Choosing moments to bound the energy of a seven-site cluster with nine bonds in the Hubbard model

The seven sites have one orbital each, and the nine bonds are 1–2–…–7, 1–7, 2–4 and 2–5. The Hamiltonian is H = −t Σ hᵢⱼ + U Σ nᵢ↑nᵢ↓, where hᵢⱼ = Σσ (c†ᵢσ cⱼσ + h.c.) hops along a bond. Here t = 1 and U = 8, so energies are in units of t.

E₀ is the lowest energy of this finite lattice model with six electrons. Which of nine families of constraints raise a lower bound on it most cheaply?

Bounds are rounded outwards (lower ones down, upper ones up), and in the table of candidates, shares between 1.5% and 2% are rounded down. Unless stated otherwise, gaps and percentages come from the printed numbers.

The one-electron levels are −2.816, −1.367, −0.693, 0.226, 1, 1.756 and 1.894, so six free electrons close a shell below a gap of 0.919, at a total of −9.75. With the interaction, the best determinant found, which breaks spin symmetry with |n↑ − n↓| up to 0.94, gives E₀ ≤ −3.560, and a Lanczos vector of spin 0 over 1225 determinants gives E₀ ≤ −4.692. Their difference, 1.132, serves as the correlation energy.

A ground state makes the matrix ⟨A†B⟩ positive semidefinite for A, B in any list of operators, and has ⟨A†(Σnᵢ − 6)⟩ = 0, so the least ⟨H⟩ under these conditions is a lower bound. The first list has 1, cᵢσ, nᵢ, nᵢ↑nᵢ↓, cᵢ↑cᵢ↓, the spins Sᵢ and their adjoints. Averaging over spin rotations leaves 161 unknown moments, and the bound is −9.731. No state has the optimal moments found. They make site 7 empty, single and double with probabilities p₀ = 0.000, p₁ = 1.000 and p₂ = 0.000, for which Cauchy–Schwarz limits √(⟨h₁₇⟩² + ⟨h₆₇⟩²) to √(8p₁)(√p₀ + √p₂) = 0.00, yet they have √(1.549² + 1.063²) = 1.88.

At site 4 the equations of motion are
  [c₄↑, H] = −c₂↑ − c₃↑ − c₅↑ + 8n₄↓c₄↑,
  [n₄↓c₄↑, H] = 8n₄↓c₄↑ − (n₄↓c₂↑ − S⁻₄c₂↓ + c†₂↓c₄↑c₄↓) − (n₄↓c₃↑ − S⁻₄c₃↓ + c†₃↓c₄↑c₄↓) − (n₄↓c₅↑ − S⁻₄c₅↓ + c†₅↓c₄↑c₄↓).
They suggest some of these nine candidates, each taken together with adjoints, spin-rotated images and i ↔ j:
- Hubbard operators: nᵢ↓cᵢ↑ on the 7 sites
- bond hops: c†ᵢσ cⱼσ′ on the 9 bonds
- bond pairs: cᵢσ cⱼσ′ on the 9 bonds
- spin-dressed electrons: Sᶻᵢcⱼ↑ + S⁻ᵢcⱼ↓ on the 9 bonds
- pair-dressed holes: c†ⱼ↓cᵢ↑cᵢ↓ on the 9 bonds
- spin twists: Sᵢ×Sⱼ on the 9 bonds
- assisted hops: Σσ (nᵢ,−σ − ½)c†ᵢσ cⱼσ on the 9 bonds
- distant charge dressings: nᵢcₖ↑ on the 9 pairs i, k two bonds apart
- two-site density matrices: ρ ⪰ 0 on the 9 bonds

Each round tries every candidate left. The table gives the share of the remaining gap that it closes, and in brackets the moments that it adds. Of those that close at least 2% and a third of the round's largest share, the best per added moment is kept. A row ends when its family is kept. We stop after six rounds. Figures for sets whose bounds aren't printed use unrounded values.

candidate | round 1 | round 2 | round 3 | round 4 | round 5 | round 6
Hubbard operators | 79% (63) | 69% (36)
bond hops | 69% (267) | 58% (249) | 9% (249) | 5% (207) | 4% (247) | 6% (215)
bond pairs | 46% (135) | 29% (117) | 0% (117) | 0% (101) | 0% (101) | 3% (59)
spin-dressed electrons | 0% (245) | 30% (218) | 49% (296)
pair-dressed holes | 46% (220) | 20% (202) | 5% (292) | 11% (452) | 11% (452)
spin twists | 0% (36) | 19% (36) | 4% (36) | 5% (36)
assisted hops | 55% (524) | 30% (497) | 2% (488) | 0.1% (476) | 0.2% (476) | 9% (412)
distant charge dressings | 1.6% (241) | 1% (241) | 10% (292) | 4% (515) | 4% (515) | 8% (709)
two-site density matrices | 45% (27)

round | added | moments | largest block | seconds for the kept set | E₀ ≥ | gap/correlation energy
1 | two-site density matrices | 188 | 14 | 0.07 | −7.480 | 246%
2 | Hubbard operators | 224 | 14 | 0.08 | −5.549 | 76%
3 | spin-dressed electrons | 520 | 32 | 0.2 | −5.130 | 39%
4 | spin twists | 556 | 32 | 0.2 | −5.107 | 37%
5 | pair-dressed holes | 1008 | 50 | 0.7 | −5.060 | 33%
6 | bond pairs | 1067 | 50 | 0.7 | −5.050 | 32%

The spin-dressed electrons work together with the two-site density matrices: they raise the bound by under 0.001 in round 1, but by 0.847 in round 2. Once the Hubbard operators are in, the gain from bond hops falls from 1.627 to 0.075. Leaving one family out of the final set multiplies its gap by 1.07 (two-site density matrices), 1.96 (Hubbard operators), 2.1 (spin-dressed electrons), 1.06 (spin twists), 1.16 (pair-dressed holes) and 1.03 (bond pairs).

Here are some uncertified moments of the optima found, beside the trial state's. Some spin correlations are left out.

moment | round 1 | round 2 | round 6 | trial state
⟨n₁⟩ | 0.938 | 0.923 | 0.907 | 0.928
⟨n₂⟩ | 0.783 | 0.752 | 0.732 | 0.694
⟨n₃⟩ | 0.770 | 0.837 | 0.878 | 0.835
⟨n₄⟩ | 0.753 | 0.779 | 0.759 | 0.737
⟨n₅⟩ | 0.890 | 0.834 | 0.863 | 0.883
⟨n₁↑n₁↓⟩ | 0.036 | 0.029 | 0.029 | 0.029
⟨n₂↑n₂↓⟩ | 0.020 | 0.040 | 0.032 | 0.031
⟨n₃↑n₃↓⟩ | 0.011 | 0.020 | 0.024 | 0.023
⟨n₄↑n₄↓⟩ | 0.022 | 0.032 | 0.028 | 0.030
⟨n₅↑n₅↓⟩ | 0.035 | 0.029 | 0.036 | 0.041
⟨h₁₂⟩ | 1.016 | 0.744 | 0.664 | 0.516
⟨h₁₇⟩ | 1.144 | 0.894 | 0.840 | 0.849
⟨h₂₃⟩ | 0.902 | 0.821 | 0.738 | 0.824
⟨h₂₄⟩ | 0.947 | 0.794 | 0.908 | 0.978
⟨h₂₅⟩ | 0.840 | 0.723 | 0.596 | 0.560
⟨S₁·S₂⟩ | – | – | −0.120 | −0.033
⟨S₁·S₇⟩ | – | – | −0.438 | −0.544
⟨S₂·S₃⟩ | – | – | −0.209 | −0.207
⟨S₂·S₄⟩ | – | – | −0.184 | −0.194

The mean occupations per one-electron orbital, each rounded on its own, are:

level | round 1 | round 2 | round 6 | trial state
−2.816 | 1.987 | 1.841 | 1.728 | 1.727
−1.367 | 1.945 | 1.604 | 1.548 | 1.509
−0.693 | 1.645 | 1.248 | 1.311 | 1.312
0.226 | 0.340 | 0.752 | 0.762 | 0.643
1.000 | 0.032 | 0.310 | 0.257 | 0.259
1.756 | 0.020 | 0.212 | 0.252 | 0.346
1.894 | 0.031 | 0.033 | 0.141 | 0.204

With the multipliers checked in interval arithmetic, the families kept give −5.050 ≤ E₀ ≤ −4.692. For other values of U, here is the bracket with the first list and Hubbard operators, and the share of it that one more family closes.

U | −8 | −2 | 1 | 2 | 4 | 16
E₀ ≤ | −26.814 | −12.905 | −8.509 | −7.496 | −6.081 | −3.720
E₀ ≥ | −27.541 | −13.152 | −8.607 | −7.819 | −6.817 | −4.904
bond hops | 0.5% | 3% | 4% | 10% | 10% | 5%
bond pairs | 0% | 0% | 0% | 0% | 0% | 0.2%
spin-dressed electrons | 13% | 32% | 65% | 65% | 61% | 59%
pair-dressed holes | 17% | 19% | 15% | 9% | 5% | 3%
spin twists | 0% | 0% | 0% | 0% | 0% | 0%
assisted hops | 3% | 1% | 0.5% | 1% | 3% | 38%
distant charge dressings | 7% | 20% | 22% | 16% | 11% | 10%
two-site density matrices | 2% | 2% | 1% | 1% | 6% | 41%